Temple and Lehmann bounds for the hyperbolic screened Coulomb potential in two dimensions, |m| = 1

In the continuum in two dimensions, H = −½∇² + V(r) in atomic units, with V(r) = −0.4/sinh(0.4r). Bound the lowest level E with |m| = 1, using N-term polynomials in r times r^(3/2) e^(−0.7r) or in r² times r^(3/2) e^(−0.125r²) as reduced radial functions. Errors are relative to the binding energy.

Bounds are rounded outwards (lower ones down, upper ones up), and Temple's parameter ρ is rounded down. Errors and the gap come from the printed numbers.

Temple's bound, E ≥ ⟨H⟩ − σ²/(ρ − ⟨H⟩) with σ² = ⟨H²⟩ − ⟨H⟩², follows from (H − E)(H − ρ) ≥ 0. It needs a ρ above ⟨H⟩ and no higher than the rest of this sector's spectrum. Interval arithmetic shows V + 0.375/r² ≥ −0.0072 − 0.0044055/sinh²(0.3r) − 0.6014745 sech²(0.3r). That Pöschl–Teller potential, a constant plus ½[α²s(s − 1)/sinh²(αr) − α²b(b + 1) sech²(αr)] with α = 0.3, s = 0.89 and b = 3.19, adds ½[−α²(b − s − 2n)²] to that constant for n nodes. It therefore has its second level at −0.0072 + ½[−(0.3·0.3)²] ≈ −0.01125, so take ρ = −0.01125. For reference, node counting gives −0.161162799 < E < −0.161162798. The tables give the N-term Ritz upper bound, that state's variance and Temple bound, and Lehmann's lower bound. Brackets give errors from the middle of the node count's interval.

For u = r^(3/2) e^(−0.7r), Hu/u = 1.05/r − 0.245 − 0.4/sinh(0.4r). ⟨1/r⟩ = 7/15 ≈ 0.46666667 and ⟨1/sinh(0.4r)⟩ ≈ 1.0146226, so ⟨H⟩ ≈ −0.16084904. The square is 1.1025/r² − 0.5145/r + 0.060025 − 0.84/(r sinh(0.4r)) + 0.196/sinh(0.4r) + 0.16/sinh²(0.4r), so ⟨H²⟩ ≈ 0.360150000 − 0.240100000 + 0.060025000 − 0.638119641 + 0.198866032 + 0.285184453 ≈ 0.026005844 and σ² ≈ 0.00013343. Temple subtracts 0.00013343/0.14960 ≈ 0.0008919.
With u normalized and ru added, the matrices of 1, H and H² are S ≈ [[1, 2.85714], [2.85714, 10.2041]], H ≈ [[−0.160849, −0.448877], [−0.448877, −1.06431]] and G ≈ [[0.0260058, 0.0710129], [0.0710129, 0.339768]]. From the unrounded entries, Ritz's equation is λ² + 0.068901312λ − 0.014845713 ≈ 0. Lehmann's bound, the best Temple bound in the span, is the root below ρ of det(G − ρH − λ(H − ρS)), here λ² − 0.53870375λ − 0.11322502 ≈ 0.
N | Ritz | its σ² | its Temple bound | Lehmann
1 | −0.160849 (0.19%) | 0.0001334 | −0.16175 (0.36%) | −0.16175 (0.36%)
2 | −0.161070 (0.058%) | 0.000238 | −0.1627 (0.95%) | −0.16167 (0.31%)
3 | −0.161124 (0.024%) | 0.0000822 | −0.16168 (0.32%) | −0.16128 (0.073%)
4 | −0.1611600 (0.0017%) | 4.26×10⁻⁶ | −0.161189 (0.016%) | −0.1611668 (0.0025%)
6 | −0.161162750 (0.000030%) | 3.69×10⁻⁷ | −0.1611653 (0.0016%) | −0.16116331 (0.00032%)
8 | −0.1611627955 (1.9×10⁻⁶%) | 1.17×10⁻⁸ | −0.161162874 (0.000047%) | −0.1611628063 (4.8×10⁻⁶%)
At N = 8 (1.6 s), the Ritz state's innermost 1% of probability carries 71% of σ², and its outermost 1% carries 5%. The node count's ρ = −0.002 would take Lehmann's bound to −0.1611628040 (3.4×10⁻⁶%).

For u = r^(3/2) e^(−0.125r²), Hu/u = 0.5 − 0.03125r² − 0.4/sinh(0.4r). ⟨r²⟩ = 8 and ⟨1/sinh(0.4r)⟩ ≈ 0.957527, so ⟨H⟩ ≈ −0.133011. The square is 0.25 − 0.03125r² + 0.0009765625r⁴ − 0.4/sinh(0.4r) + 0.025r²/sinh(0.4r) + 0.16/sinh²(0.4r), so ⟨H²⟩ ≈ 0.250000 − 0.250000 + 0.093750 − 0.383011 + 0.130822 + 0.207225 ≈ 0.048786 and σ² ≈ 0.031094. Temple subtracts 0.031094/0.12176 ≈ 0.2554.
Adding r²u gives S ≈ [[1, 8], [8, 96]], H ≈ [[−0.133011, −1.09315], [−1.09315, −3.11755]] and G ≈ [[0.048786, 0.277891], [0.277891, 4.45468]]. From the unrounded entries, Ritz's equation is λ² − 0.0501207λ − 0.0243849 ≈ 0. Lehmann's is λ² − 0.134035λ − 0.182613 ≈ 0.
N | Ritz | its σ² | its Temple bound | Lehmann
1 | −0.133 (17%) | 0.0311 | −0.389 (141%) | −0.389 (141%)
2 | −0.133 (17%) | 0.0304 | −0.383 (138%) | −0.366 (127%)
3 | −0.1516 (5.9%) | 0.0231 | −0.317 (97%) | −0.270 (68%)
4 | −0.1520 (5.7%) | 0.0234 | −0.319 (98%) | −0.267 (66%)
6 | −0.1565 (2.9%) | 0.01995 | −0.294 (82%) | −0.239 (48%)
8 | −0.1582 (1.8%) | 0.0175 | −0.278 (72%) | −0.224 (39%)
At N = 8 (1.4 s), the Ritz state's innermost 1% of probability carries 76% of σ², and its outermost 1% carries 1%.

With ρ = −0.01125, the tables give at best −0.1611628063 ≤ E ≤ −0.1611627955, a gap of 6.7×10⁻⁶%.